The scattering parameter of the tail 1/r⁵ + 4/r¹⁰ outside a hard core in four dimensions, ℓ = 0, bounded by its Born series

In the continuum in four dimensions, H = −∇² + g v(r) (ħ = 1, mass ½), with v(r) = 1/r⁵ + 4/r¹⁰ outside a hard core at r = 1, where the wavefunction vanishes. At zero energy and ℓ = 0 the radial function R approaches 1 − a/r². How tightly do N Born terms confine a at g = 20 and g = −11.8, and what changes with v divided by r²?

Bounds are rounded outwards (lower ones down, upper ones up), as is the limit on the eigenvalues x, but coefficients in formulas go to the nearest. Percentages, except shares of μ, come from the printed numbers.

Expand r²R = Σ(−g)ⁿfₙ from the free solution f₀ = r² − 1. Later orders are bounded and solve −fₙ₊₁″ + fₙ₊₁′/r = v fₙ with fₙ₊₁(1) = 0. Then a = 1 + m₀g − m₁g² + m₂g³ − …, with mₙ = fₙ₊₁(∞).

v f₀ = 1/r³ − 1/r⁵ + 4/r⁸ − 4/r¹⁰
f₁ = 3/10 − 1/(3r) + 1/(15r³) − 1/(12r⁶) + 1/(20r⁸)
m₀ = 3/10 = 0.3
v f₁ = 3/(10r⁵) − 1/(3r⁶) + 1/(15r⁸) + 6/(5r¹⁰) − 17/(12r¹¹) + 19/(60r¹³) − 1/(3r¹⁶) + 1/(5r¹⁸)
f₂ = 103903/10810800 − 1/(50r³) + 1/(72r⁴) − 1/(720r⁶) − 3/(200r⁸) + 17/(1188r⁹) − 19/(8580r¹¹) + 1/(672r¹⁴) − 1/(1440r¹⁶)
m₁ = 103903/10810800 ≈ 0.009611037
m₂ ≈ 0.0005842580, m₃ ≈ 0.00003854591, m₄ ≈ 2.588148×10⁻⁶, m₅ ≈ 1.745362×10⁻⁷, m₆ ≈ 1.178347×10⁻⁸

These are moments of a positive measure μ on the eigenvalues x of the Birman–Schwinger kernel K = √v (−∇²)⁻¹ √v, and a − 1 = ∫ g dμ/(1 + gx). Here Tr K = 7/60 ≈ 0.11667 and Tr K² = 1291/257400 ≈ 0.0050155, which exceeds each x², so 0 < x < 1/14.1. For g > −14.1, Jensen's inequality for dμ shows that 1 + (3g/10)/(1 + 0.0320368g) is below a for repulsion and above it for attraction. For x dμ it gives a ≤ 1 + 3g/10 − 0.00961104g²/(1 + 0.0607903g). For (1 − 14.1x)dμ, whose mean is (m₁ − 14.1m₂)/(m₀ − 14.1m₁) ≈ 0.00834729, it gives a ≥ 1 + 0.186426g/(1 + 0.00834729g) + 0.113574g/(1 + 10g/141). With m₀m₂ − m₁² ≈ 0.000082905, m₀m₃ − m₁m₂ ≈ 5.9484×10⁻⁶ and m₁m₃ − m₂² ≈ 2.9109×10⁻⁸, the two-point Gauss rule sharpens the first formula to 1 + (3g/10 + 0.0119139g²)/(1 + 0.0717498g + 0.000351107g²). Decimals are shown rounded, while these formulas, the Born sums and the bounds use unrounded ones. The tables use such rules for N moments, fixing nodes at the ends of the range as needed (Radau, Lobatto), and gaps are relative to a − 1 as found by direct integration.

At g = 20 the series diverges, its radius being below m₁/m₂ ≈ 16.45:
N | Born sum | lower | upper | gap
1 | 7.000 | 3.48 | 7.00 | 84%
2 | 3.156 | 4.65 | 5.42 | 18%
3 | 7.830 | 5.134 | 5.266 | 3.1%
4 | 1.662 | 5.180 | 5.209 | 0.69%
5 | 9.944 | 5.1863 | 5.19161 | 0.13%
6 | −1.226 | 5.190698 | 5.19119 | 0.012%
7 | 13.86 | 5.190729 | 5.1907680 | 0.00093%
Direct integration (uncertified) gives 5.1907646, so the upper bound has 63% of the slack at N = 4.

At g = −11.8 the sector has no bound state, since 11.8 < 14.1:
N | Born sum | lower | upper | gap
1 | −2.540 | −20.8 | −2.54 | 192%
2 | −3.878 | −10.75 | −4.69 | 64%
3 | −4.838 | −9.66 | −7.27 | 25%
4 | −5.586 | −9.24 | −8.30 | 9.9%
5 | −6.178 | −8.86 | −8.483 | 4.0%
6 | −6.649 | −8.553 | −8.49664 | 0.59%
7 | −7.024 | −8.5013 | −8.497457 | 0.040%
Direct integration (uncertified) gives −8.497489, so the four-term sum misses by 31% and the Gauss rule by 2.1%.

With v divided by r²:
v f₀ = 1/r⁵ − 1/r⁷ + 4/r¹⁰ − 4/r¹²
f₁ = 23/420 − 1/(15r³) + 1/(35r⁵) − 1/(20r⁸) + 1/(30r¹⁰)
m₀ = 23/420 ≈ 0.05476190
v f₁ = 23/(420r⁷) − 1/(15r¹⁰) + 26/(105r¹²) − 19/(60r¹⁵) + 31/(210r¹⁷) − 1/(5r²⁰) + 2/(15r²²)
f₂ = 642053/428828400 − 23/(14700r⁵) + 1/(1200r⁸) − 13/(6300r¹⁰) + 19/(11700r¹³) − 31/(53550r¹⁵) + 1/(1800r¹⁸) − 1/(3300r²⁰)
m₁ = 642053/428828400 ≈ 0.001497226
m₂ ≈ 0.00005474711, m₃ ≈ 2.085357×10⁻⁶
Now Tr K = 13/210 ≈ 0.061905 and Tr K² = 1313/824670 ≈ 0.0015922, so 0 < x < 1/25. For g > −25, 1 + 0.0212765g/(1 + 0.00741713g) + 0.0334854g/(1 + g/25) ≤ a ≤ 1 + 23g/420 − 0.00149723g²/(1 + 0.0365657g). At g = 20 that is 1.7426 ≤ a ≤ 1.7494, around the integrated 1.74551, a gap of 0.91% instead of 3.1%. The Gauss rule 1 + (23g/420 + 0.000836204g²)/(1 + 0.0426105g + 0.000165268g²) gives a ≥ 1.74529. Numerically, the largest x is 1/25.98 instead of 1/14.81, and its share of μ 67% instead of 41%.